Certifying the spin gap of a C₁₂H₁₀ hydrocarbon with one pentagon and one hexagon in the Hubbard model

The molecule is C₁₂H₁₀, with the SMILES C=C1C=C2C(=C)C=CC(=C)C2=C1. Its 12 carbons, numbered in that order, have one π orbital each, and the 13 bonds are 1–2–3–4–5–6, 7–8–9–10, 11–12, 2–12, 4–11, 5–7 and 9–11. The Hamiltonian is H = −t Σ hᵢⱼ + U Σ nᵢ↑nᵢ↓, where hᵢⱼ = Σσ (c†ᵢσ cⱼσ + h.c.) hops along a bond. Here t = 1 and U = 1.5, so energies are in units of t.

For 12 π electrons in this finite lattice model, E(S) is the lowest energy with total spin S. Which spin lies lowest, and by how much?

Bounds are rounded outwards (lower ones down, upper ones up). Gaps and percentages come from the rounded numbers.

The Hückel levels are −2.439, −1.766, −1.556, −1, −0.506, −0.374, 0.226, 0.410, 1.334, 1.427, 1.926 and 2.318, so 12 free electrons close a shell below a gap of 0.600. Atom by atom, the frontier orbitals are (0.26, 0.10, −0.11, −0.14, 0.20, 0.53, −0.32, −0.32, 0.20, 0.53, −0.14, −0.11) at −0.374 and (0.72, −0.16, −0.34, 0.24, 0.05, −0.21, −0.04, −0.04, 0.05, −0.21, 0.24, −0.34) at 0.226. The odd ring on atoms 2, 3, 4, 11 and 12 puts the graph outside Lieb's theorem. The table has the first four of the seven possible spins.

S | multiplets | free electrons | E(S) ≤ (Lanczos vector)
0 | 226,512 | −15.28 | −11.300
1 | 382,239 | −14.68 | −10.844
2 | 196,625 | −13.77 | −10.366
3 | 44,044 | −11.43 | −8.570

The trial states suggest Δ = E(1) − E(0) ≈ 0.456, but a positive lower bound on Δ needs a lower bound on E(1) above −11.300. We minimize ⟨H⟩ over moments for which ⟨A†B⟩ is a positive semidefinite matrix, and verify the dual solution in interval arithmetic. The sector enters as ⟨A†Z⟩ = 0 for Z = Σnᵢ − 12 and the total Sᶻ − S and S⁺, which annihilate a multiplet's top state. Moments are averaged over the symmetry (3↔12, 4↔11, 5↔9, 6↔10, 7↔8). Rung 0 draws A and B from 1, cᵢσ, nᵢ, nᵢ↑nᵢ↓, cᵢ↑cᵢ↓ and the spins Sᵢ, and each later rung adds a family, all together with adjoints, spin-rotated images and i ↔ j.

rung | added | moments | seconds | E(0) ≥ | E(1) ≥ | Δ ≥ | Δ ≤
0 | – | 261 and 474 | 0.4 | −15.169 | −14.538 | −3.238 | 4.325
1 | nᵢ↓cᵢ↑ on the 12 atoms | 364 and 680 | 0.5 | −11.740 | −11.429 | −0.129 | 0.896
2 | Sᶻᵢcⱼ↑ + S⁻ᵢcⱼ↓ on the 13 bonds | 776 and 1532 | 3.4 | −11.489 | −11.154 | 0.146 | 0.645
3 | nᵢcⱼ↑ on the 13 bonds | 1433 and 2865 | 21 | −11.468 | −11.130 | 0.170 | 0.624
4 | c†ᵢσ cⱼσ′ and cᵢσ cⱼσ′ on the 13 bonds | 1865 and 4015 | 46 | −11.452 | −11.119 | 0.181 | 0.608

Rung 2 is the first to prove Δ > 0, and the last bracket is 94% as wide as the expected gap. For the other spins, rung 1 without the condition on S⁺ gives E(S) ≥ −10.634 for all S ≥ 2. So the ground state is a singlet, and these bounds put every other spin at least 0.181 higher. The differences of each rung's two lower bounds, 0.311, 0.335, 0.338 and 0.333 from rung 1 on, are only estimates. At rung 2, a rotation-invariant mixture with only ⟨S²⟩ ≥ 2 has 776 moments and gives E(1) ≥ −11.492, a loss of 0.338. Keeping Sᶻ = 1 but dropping the condition on S⁺ gives −11.154, with no loss at these digits.

Some uncertified moments at rung 4, beside the symmetry-averaged trial states', are:

moment | S = 0, optimum | S = 0, trial | S = 1, optimum | S = 1, trial
⟨Sᶻ₁⟩ | 0.000 | 0.000 | 0.248 | 0.282
⟨Sᶻ₂⟩ | 0.000 | 0.000 | −0.013 | −0.050
⟨Sᶻ₃⟩ | 0.000 | 0.000 | 0.122 | 0.231
⟨Sᶻ₄⟩ | 0.000 | 0.000 | 0.039 | 0.036
⟨Sᶻ₅⟩ | 0.000 | 0.000 | 0.006 | 0.011
⟨Sᶻ₆⟩ | 0.000 | 0.000 | 0.173 | 0.083
⟨Sᶻ₇⟩ | 0.000 | 0.000 | 0.042 | 0.023
⟨h₁₂⟩ | 1.437 | 1.510 | 1.187 | 1.239
⟨h₂₃⟩ | 0.884 | 0.836 | 1.013 | 0.996
⟨h₃₄⟩ | 1.359 | 1.431 | 1.098 | 0.934
⟨h₄₅⟩ | 0.842 | 0.799 | 0.931 | 0.905
⟨h₄,₁₁⟩ | 0.828 | 0.791 | 0.966 | 1.140
⟨h₅₆⟩ | 1.429 | 1.496 | 1.238 | 1.328
⟨h₅₇⟩ | 0.914 | 0.866 | 1.001 | 0.922
⟨h₇₈⟩ | 1.512 | 1.561 | 1.384 | 1.490
electrons per orbital at −0.506 | 1.848 | 1.924 | 1.537 | 1.162
electrons per orbital at −0.374 | 1.779 | 1.871 | 1.381 | 1.707
electrons per orbital at 0.226 | 0.245 | 0.116 | 0.757 | 0.860
electrons per orbital at 0.410 | 0.145 | 0.109 | 0.342 | 0.278

For other values of U the first rungs give these lower bounds on Δ.

U | E(0) ≤ | E(1) ≤ | difference | rung 1 | rung 2
1 | −12.501 | −11.998 | 0.503 | 0.141 | 0.306
2 | −10.223 | −9.834 | 0.389 | −0.377 | 0.005
4 | −7.029 | −6.794 | 0.235 | −1.018 | −0.352
8 | −4.018 | −3.885 | 0.133 | −1.153 | −0.418
16 | −2.091 | −2.022 | 0.069 | −0.786 | −0.255